The spectral gap from a supersymmetric partner

(a) On the line let W = −tanh³x + 4 tanh x − 3/4 and H₋ = −d²/dx² + W² − W′. Bound the gap Δ above its ground state.
(b) As in (a), with W = −tanh³x + 6 tanh x − 3/4.

Bounds are rounded outwards (lower ones down, upper ones up). Percentages come from the rounded numbers as printed.

(a) With Q = d/dx + W, H₋ = Q†Q annihilates the normalizable exp(−∫W). QQ† has the same spectrum without that zero, so Δ is the lowest level of H = QQ† = −d²/dx² + V, with V = W² + W′. Put t = tanh x ∈ (−1, 1), so that t′ = 1 − t² and V = t⁶ − 5t⁴ + 3t³/2 + 9t² − 6t + 73/16, which tends to 225/16 on the left and 81/16 on the right.

The Bakry–Émery bound Δ ≥ inf 2W′ says nothing, as 2W′ = 6t⁴ − 14t² + 8 gets down to 0.

For real w(x), integrating ‖ψ′ + wψ‖² by parts gives H = A†A + U, with A = d/dx + w and U = V + w′ − w². As A†A ≥ 0, Δ ≥ inf U, and a number lies under U if the difference can be written with no negative term.

With w = bt + a, U = t⁶ − 5t⁴ + 3t³/2 + (−b² − b + 9)t² − (2ab + 6)t − a² + b + 73/16, and inf U is largest near a = −1.08 and b = 1.65. For w = 5t/3 − 13/12,
  w′ = 5/3 − 5t²/3 and w² = 25t²/9 − 65t/18 + 169/144
  U = t⁶ − 5t⁴ + 3t³/2 + 41t²/9 − 43t/18 + 91/18
  U − 85/18 = t⁶ − 5t⁴ + 3t³/2 + 41t²/9 − 43t/18 + 1/3 = (1 − t)[(t − 1/4)²[(t + 1)[(1 − t)(t + 3/2) + 37/16] + 3/16] + (1/4)(t − 1/2)² + (1/48 − 29t/2304)] ≥ 0
so Δ ≥ 85/18 > 4.722.

No orthogonality is needed for an upper bound on the partner. Take ψ = φ = e^(4x/3) (sech x)^(5/3), so that ψ′/φ = 4/3 − 5t/3. Averaging over the normalized φ², (n + 10/3)⟨tⁿ⁺¹⟩ = n⟨tⁿ⁻¹⟩ + (8/3)⟨tⁿ⟩, so ⟨t⟩ = 4/5, ⟨t²⟩ = 47/65, ⟨t³⟩ = 43/65, ⟨t⁴⟩ = 59/95 and ⟨t⁶⟩ = 38063/67925. Then
  kinetic = ⟨25t²/9 − 40t/9 + 16/9⟩ = 235/117 − 32/9 + 16/9 = 3/13
  potential = ⟨t⁶ − 5t⁴ + 3t³/2 + 9t² − 6t + 73/16⟩ = 38063/67925 − 59/19 + 129/130 + 423/65 − 24/5 + 73/16 = 269847/57200
and Δ ≤ 3/13 + 269847/57200 < 4.949.

So 4.722 ≤ Δ ≤ 4.949, a gap of 4.6% of Δ itself. Numerically (uncertified) Δ ≈ 4.9386. On the same scale the lower bound misses it by 4.4%, and the upper by 0.21%.

(b) Put t = tanh x ∈ (−1, 1), so that t′ = 1 − t² and V = t⁶ − 9t⁴ + 3t³/2 + 27t² − 9t + 105/16, which tends to 529/16 on the left and 289/16 on the right.

The Bakry–Émery bound Δ ≥ inf 2W′ says nothing, as 2W′ = 6t⁴ − 18t² + 12 gets down to 0.

With w = at, U = t⁶ − 9t⁴ + 3t³/2 + (−a² − a + 27)t² − 9t + a + 105/16, and inf U is largest near a = 3.14. For w = 3t,
  w′ = 3 − 3t² and w² = 9t²
  U = t⁶ − 9t⁴ + 3t³/2 + 15t² − 9t + 153/16
  U − 3527/432 = t⁶ − 9t⁴ + 3t³/2 + 15t² − 9t + 151/108 = (t − 1/3)²[(1 − t)[(t + 1)[(1 − t)(t + 5/3) + 6] + 199/54] + 275/324] + (31/36)(t − 2/9)² ≥ 0
so Δ ≥ 3527/432 > 8.164.

With w = bt + a, U = t⁶ − 9t⁴ + 3t³/2 + (−b² − b + 27)t² − (2ab + 9)t − a² + b + 105/16, and inf U is largest near a = −0.947 and b = 3.88. For w = 15t/4 − 7/8,
  w′ = 15/4 − 15t²/4 and w² = 225t²/16 − 105t/16 + 49/64
  U = t⁶ − 9t⁴ + 3t³/2 + 147t²/16 − 39t/16 + 611/64
  U − 75/8 = (t − 1/8)²[(1 − t)[(t + 1)[(1 − t)(t + 5/4) + 429/64] + 63/128] + 4647/17408] + (29913/69632)(t − 15/52)² ≥ 0
so Δ ≥ 75/8 = 9.375.

Take ψ = φ = e^x·(sech x)^(9/2), so that ψ′/φ = 1 − 9t/2. Averaging over the normalized φ², (n + 9)⟨tⁿ⁺¹⟩ = n⟨tⁿ⁻¹⟩ + 2⟨tⁿ⟩, so ⟨t⟩ = 2/9, ⟨t²⟩ = 13/90, ⟨t³⟩ = 1/15, ⟨t⁴⟩ = 17/360 and ⟨t⁶⟩ = 1/48. Then
  kinetic = ⟨81t²/4 − 9t + 1⟩ = 117/40 − 2 + 1 = 77/40
  potential = ⟨t⁶ − 9t⁴ + 3t³/2 + 27t² − 9t + 105/16⟩ = 1/48 − 17/40 + 1/10 + 39/10 − 2 + 105/16 = 979/120
and Δ ≤ 77/40 + 979/120 = 121/12 < 10.084.

So 9.375 ≤ Δ ≤ 10.084, a gap of 7.0% of Δ itself. Numerically (uncertified) Δ ≈ 10.0737. On the same scale the lower bounds 8.164 and 9.375 miss it by 19% and 6.9%, and the upper by 0.10%.